Weighted Anderson clusters for the spin-1 Heisenberg ladder with second-neighbour leg bonds

Each cell n ∈ ℤ has spins aₙ and bₙ of length 1 (ħ = 1), and

H = Σₙ [aₙ·aₙ₊₁ + bₙ·bₙ₊₁ + aₙ·bₙ + 1.5 (aₙ·aₙ₊₂ + bₙ·bₙ₊₂)].

Bound the ground-state energy per cell, e, by sharing each coupling among its copies in a finite cluster, equally and then optimally.

Gaps come from the printed, rounded bounds.

If the translates of K add up to H, then e is at least K's lowest level. All bounds are verified and rounded outwards. On the consecutive sites a₁, b₁, a₂, b₂, a₃, b₃ (written a₁…b₃), equal shares give

K = (1/2) (a₁·a₂ + a₂·a₃ + b₁·b₂ + b₂·b₃) + (1/3) (a₁·b₁ + a₂·b₂ + a₃·b₃) + (3/2) (a₁·a₃ + b₁·b₃).

The lowest sectors of K begin at −6.914 for total spin 0 (15 multiplets), −6.570 for 1 (36), −5.884 for 2 (40) and −4.168 for 3 (29). So e ≥ −6.914.

The lowest multiplet has ⟨a₁·b₁⟩ = −0.72, ⟨a₂·b₂⟩ = −1.98 and ⟨a₃·b₃⟩ = −0.72. To first order, moving part of a positive coupling to a copy with a higher mean raises the level. Optimizing and rounding gives

K = 0.5 a₁·a₂ + 0.5 a₂·a₃ + 0.5 b₁·b₂ + 0.5 b₂·b₃ + 0.5 a₁·b₁ + 0.5 a₃·b₃ + 1.5 a₁·a₃ + 1.5 b₁·b₃.

The lowest sectors of K begin at −6.544 for total spin 0, −6.517 for 1, −6.473 for 2 and −4.794 for 3. So e ≥ −6.544. This cluster's −6.520 in the table below uses the shares before rounding.

Matrix-product states of bond dimension χ give e ≤ −4.300 (χ = 2), −4.643 (χ = 4), −4.895 (χ = 8), −5.015 (χ = 16), −5.064 (χ = 32) and −5.087 (χ = 48). For 6 of the 8 clusters tried, picked by their results, the table has the lower bound with equal shares, that level's total spin, and the bound with optimized shares. A gap is the distance to −5.087 as a fraction of |e| ≈ 5.087.

cluster | spins | states | equal shares | total spin | gap | optimized | gap | time
a₁…b₃ | 6 | 729 | −6.914 | 0 | 36% | −6.520 | 28% | 0.05 s
a₁…a₄ | 7 | 2187 | −6.634 | 1 | 30% | −6.504 | 28% | 0.2 s
a₁…b₄ | 8 | 6561 | −6.775 | 0 | 33% | −6.500 | 28% | 0.6 s
b₁…a₅ | 8 | 6561 | −6.688 | 0 | 31% | −6.476 | 27% | 0.5 s
a₁…a₅ | 9 | 19683 | −6.248 | 1 | 23% | −5.906 | 16% | 2 s
b₁…b₅ | 9 | 19683 | −6.248 | 1 | 23% | −5.906 | 16% | 2 s

So −5.906 ≤ e ≤ −5.087. The lower bound comes from the row a₁…a₅, by a separate certificate that is not printed. On a₁…a₄ optimizing gains 0.130. With the rest kept equal, reweighting aₙ·aₙ₊₁, bₙ·bₙ₊₁ and aₙ·bₙ alone recovers 95% of the unrounded gain; aₙ·aₙ₊₂ alone, 3% (separate gains need not add up).

On b₁…b₅, the rounded shares below, listed from left to right, prove e ≥ −5.916. This cluster's −5.906 in the table above uses the shares before rounding. At the optimum, some state of the lowest level gives all copies of a term one mean. The means are uncertified.

term | copies' means at equal shares | new shares | common mean at the optimum | trial state
aₙ·aₙ₊₁ | −0.73, 0.62, −0.76 | 0.14, 0.49, 0.37 | −0.093 | −0.120
bₙ·bₙ₊₁ | −0.02, −0.32, 0.21, −0.60 | 0.17, 0.31, 0.32, 0.2 | −0.196 | −0.120
aₙ·bₙ | −0.99, −0.84, −0.99, −1.00 | 0.06, 0.68, 0.07, 0.19 | −1.003 | −1.172
aₙ·aₙ₊₂ | −1.72, −1.71 | 0.33, 1.17 | −1.732 | −1.225
bₙ·bₙ₊₂ | −1.41, −1.74, −1.36 | 0.75, 0.01, 0.74 | −1.344 | −1.225

With coupling J on aₙ·aₙ₊₂ and bₙ·bₙ₊₂, the cluster a₁…b₃ has these rounded best shares. The upper bounds use χ ≤ 16.

J | equal-share bound | shares of aₙ·aₙ₊₁ | bₙ·bₙ₊₁ | aₙ·bₙ | e ≥ | e ≤
0.375 | −3.667 | 0.5, 0.5 | 0.5, 0.5 | 0.2, 0.6, 0.2 | −3.604 | −3.312
0.75 | −4.345 | 0.5, 0.5 | 0.5, 0.5 | 0.5, 0, 0.5 | −4.246 | −3.454
2.25 | −9.816 | 0.5, 0.5 | 0.5, 0.5 | 0.5, 0, 0.5 | −9.337 | −6.899
3 | −12.774 | 0.5, 0.5 | 0.5, 0.5 | 0.5, 0, 0.5 | −12.244 | −8.841